Bounds from closed walks for the Hubbard model of poly(o-phenylene methine)

An infinite chain of C7H5 units is modelled by one π orbital on each of the sites A, B, C, D, E, F, G (carbon). Each cell's bonds, with the far end's cell offset in brackets, are of five types:
  α: A–B, with t = 2.4
  β: A–F, B–C, with t = 2.4
  γ: C–D, E–F, with t = 2.4
  δ: D–E, with t = 2.4
  ζ: B–G, G–A(1), with t = 2.2
Coordination numbers are 3 for A and B, and 2 for C, D, E, F and G.

  H = −Σ_bonds t T_ij + Σ_sites U d_i,

with T_ij = Σ_σ (c†_iσ c_jσ + h.c.), n_i = n_i↑ + n_i↓ and d_i = n_i↑ n_i↓. Here U = 8. Energies are in eV. There is n = 1 electron per site, and e is the ground-state energy per site. What do closed walks prove about e and ⟨d⟩?

Bounds are rounded outwards (lower ones down, upper ones up). Gaps come from the printed bounds, as does the percentage after “at least”, which is rounded down.

The Langer–Mattis bound. The lattice is bipartite, so averaging over particle–hole conjugation makes every ⟨n_iσ⟩ = ½. Then b_iσ = (2n_i,−σ − 1)c_iσ has {b, b†} = 1 and ⟨{c, b†}⟩ = 0, so c and b obey Pauli's principle as two orbitals would. Since d = (c†b + b†c)/4 + n_σ/2, H is quadratic in them apart from U/4 per site, and a level ε of the hopping matrix gives the block [[ε, 1], [1, 0]] for each spin. Filling the negative levels gives
  e ≥ 2 − avg √(ε² + 4),
where avg is the mean over that matrix's spectrum. The Fermi sea in a staggered magnetic field ±Δ has ⟨d_i⟩ = ¼ − m_i², m_i being its staggered shift of ⟨n_i↑⟩. With |U|m² ≥ 2Δm − Δ²/|U|,
  e ≤ 2 + Δ²/8 − avg √(ε² + Δ²).

Let w count the walks of j steps to each site, weighted by the product of their t. Then Σw², averaged over the start, is M_2j = avg ε^2j.
  From A (and likewise B), by j:
    1: 2.4 on B, F; 2.2 on G(−1). Σw² = 16.36.
    2: 16.36 on A; 5.76 on C, E; 5.28 on G; 4.84 on B(−1). Σw² = 385.3088.
    3: 64.704 on B; 53.088 on F; 46.64 on G(−1); 27.648 on D; 11.616 on A(−1), C(−1), A(1). Σw² ≈ 10349.
  From C (and likewise F), by j:
    1: 2.4 on B, D. Σw² = 11.52.
    2: 11.52 on C; 5.76 on A, E; 5.28 on G. Σw² = 226.944.
    3: 53.088 on B; 41.472 on D; 27.648 on F; 12.672 on G(−1); 11.616 on A(1). Σw² ≈ 5598.2.
  From D (and likewise E), by j:
    1: 2.4 on C, E. Σw² = 11.52.
    2: 11.52 on D; 5.76 on B, F. Σw² = 199.0656.
    3: 41.472 on C, E; 27.648 on A; 12.672 on G. Σw² ≈ 4364.8.
  From G, by j:
    1: 2.2 on B, A(1). Σw² = 9.68.
    2: 9.68 on G; 5.28 on A, C, B(1), F(1). Σw² = 205.216.
    3: 46.64 on B, A(1); 12.672 on D, F, C(1), E(1); 11.616 on G(−1), G(1). Σw² ≈ 5262.8.
Carried on to j = 6, this gives M_2 = (2 × 16.36 + 2 × 11.52 + 2 × 11.52 + 9.68)/7 = 12.64, M_4 = (2 × 385.3088 + 2 × 226.944 + 2 × 199.0656 + 205.216)/7 ≈ 261.12, M_6 ≈ 6555.4, M_8 ≈ 178840, M_10 ≈ 5060500 and M_12 ≈ 145910000. Numbers marked ≈ are rounded from exact fractions, which the later steps use.

In x = ε², the square root has negative even derivatives and positive odd ones. So Gauss's quadrature overestimates its mean, and Radau's, with an extra node at x = 0, underestimates it.
  One Gauss node, at M_2: e ≥ 2 − √(12.64 + 4) ≥ −2.0793.
  One Radau node, at M_4/M_2 ≈ 20.6584 with weight M_2²/M_4 ≈ 0.611858, and Δ = 2.9: 2 + 1.05125 − (0.388142) × 2.9 − (0.611858)√(20.6584 + 8.41) gives e ≤ −1.3732.
More nodes are zeros of the orthogonal polynomials P_(j+1) = εP_j − a_j P_(j−1), with a_j = 12.64, 110854/13825, ≈11.455, ≈5.2818, ≈6.0580, ≈12.460. An equation with ≈ has rounded coefficients, and the nodes solve the exact one. Each sum is of weight × square root, and its bound is certified from unrounded values.
  Gauss, to M_6: x² − 32.114x + 144.8 ≈ 0 at 5.42547 and 26.68834; 0.66070 × 3.07009 + 0.33930 × 5.53971 ≈ 3.90803, so e ≥ −1.9081.
  Radau, to M_8, Δ = 2.6: x² − 37.396x + 253.91 ≈ 0 at 8.91531 and 28.48035; 0.16680 × 2.60000 + 0.56682 × 3.95921 + 0.26638 × 5.93636 ≈ 4.25917, so e ≤ −1.4141.
  Gauss, to M_10: x³ − 43.454x² + 448.46x − 877.18 ≈ 0 at 2.54834, 11.84481 and 29.06052; 0.35824 × 2.55897 + 0.40212 × 3.98055 + 0.23964 × 5.74983 ≈ 3.89527, so e ≥ −1.8953.
  Radau, to M_12, Δ = 2.6: x³ − 55.914x² + 914.41x − 4041 ≈ 0 at 7.13449, 19.05503 and 29.72436; 0.13059 × 2.60000 + 0.50869 × 3.72753 + 0.16040 × 5.08085 + 0.20032 × 6.04023 ≈ 4.26064, so e ≤ −1.4156.
Walks of 16 steps give −1.8932 ≤ e ≤ −1.4158, and of 24 or 32 steps give −1.8928 ≤ e ≤ −1.4158, in <0.1 s. By Radau's rule the lower formula is at most −1.8927.

Anderson's bound instead spreads one cell of H − μN over equivalent terms of an operator h on the sites A0 B0 C0 D0 E0 G0 (I) and A0 B0 C0 D0 G0 A1 (II), numbered from 1, and takes its lowest level over all particle numbers. Sites are named by position, so B1 is site B of cell 1. The best weights, at μ = 4, round to
  h on I = −2.02 T_12 − 4.3 T_23 − 4.72 T_34 − 2.4 T_45 − 2.9 T_26 − 0.31 d_1 + 13.55 d_2 + 15.19 d_3 + 16.19 d_4 − 0.16 d_5 + 3.52 d_6 + 0.16 n_1 − 6.78 n_2 − 7.59 n_3 − 8.1 n_4 + 0.08 n_5 − 1.76 n_6.
  h on II = −0.38 T_12 − 0.5 T_23 − 0.08 T_34 − 1.02 T_25 − 0.48 T_56 + 0.25 d_1 + 2.45 d_2 + 0.06 d_6 + 0.81 d_3 − 0.03 d_4 + 4.48 d_5 − 0.12 n_1 − 1.23 n_2 − 0.03 n_6 − 0.41 n_3 + 0.02 n_4 − 2.24 n_5.
With 0, 1, 2, … electrons the lowest levels are about 0.00, −14.28, −25.43, −31.43, −34.79, −35.104, −35.102, −35.097, −34.78, −31.42, −25.42, −14.27, 0.00 on I; 0.00, −2.97, −4.79, −5.25, −5.50, −5.605, −5.625, −5.596, −5.48, −5.24, −4.78, −2.97, 0.00 on II. The proved minima give e ≥ [−35.1039 − 5.6248 + 4 × 7]/7 ≥ −1.8184. A separate certificate, not shown, has less rounded coefficients, and its own minima over all particle numbers give −1.8181.
Below, U varies, and the best bounds' gap is relative to |upper bound|.
U | Langer–Mattis | cluster | upper bound | gap
2 | −2.7661 | −2.8595 | −2.6984 | 2.5%
4 | −2.4158 | −2.4579 | −2.2047 | 9.6%
8 | −1.8928 | −1.8181 | −1.4158 | 28%
16 | −1.2734 | −1.0735 | −0.7664 | 40%
32 | −0.7362 | −0.5500 | −0.3919 | 40%
The cluster is better at U = 8, 16 and 32. At large U the two formulas tend to −25.28/|U| and −12.64/|U|.

At U = 8, a matrix-product state of bond dimension 100 improves the upper bound to −1.6691, so at least 53% of the gap between the two 32-step bounds lies on the upper side. Thus −1.8181 ≤ e ≤ −1.6691 eV. The lower bound comes from the separate certificate for the cluster. Since e is concave in U with slope ⟨d⟩, the chord to U = 16 gives ⟨d⟩ ≥ (−1.0735 + 1.6691)/8 ≥ 0.074, and that to U = 2 gives ⟨d⟩ ≤ (−1.6691 + 2.7661)/6 ≤ 0.183. Uncertified, the lower formula's slope is 0.108, and the best trial state has 0.131.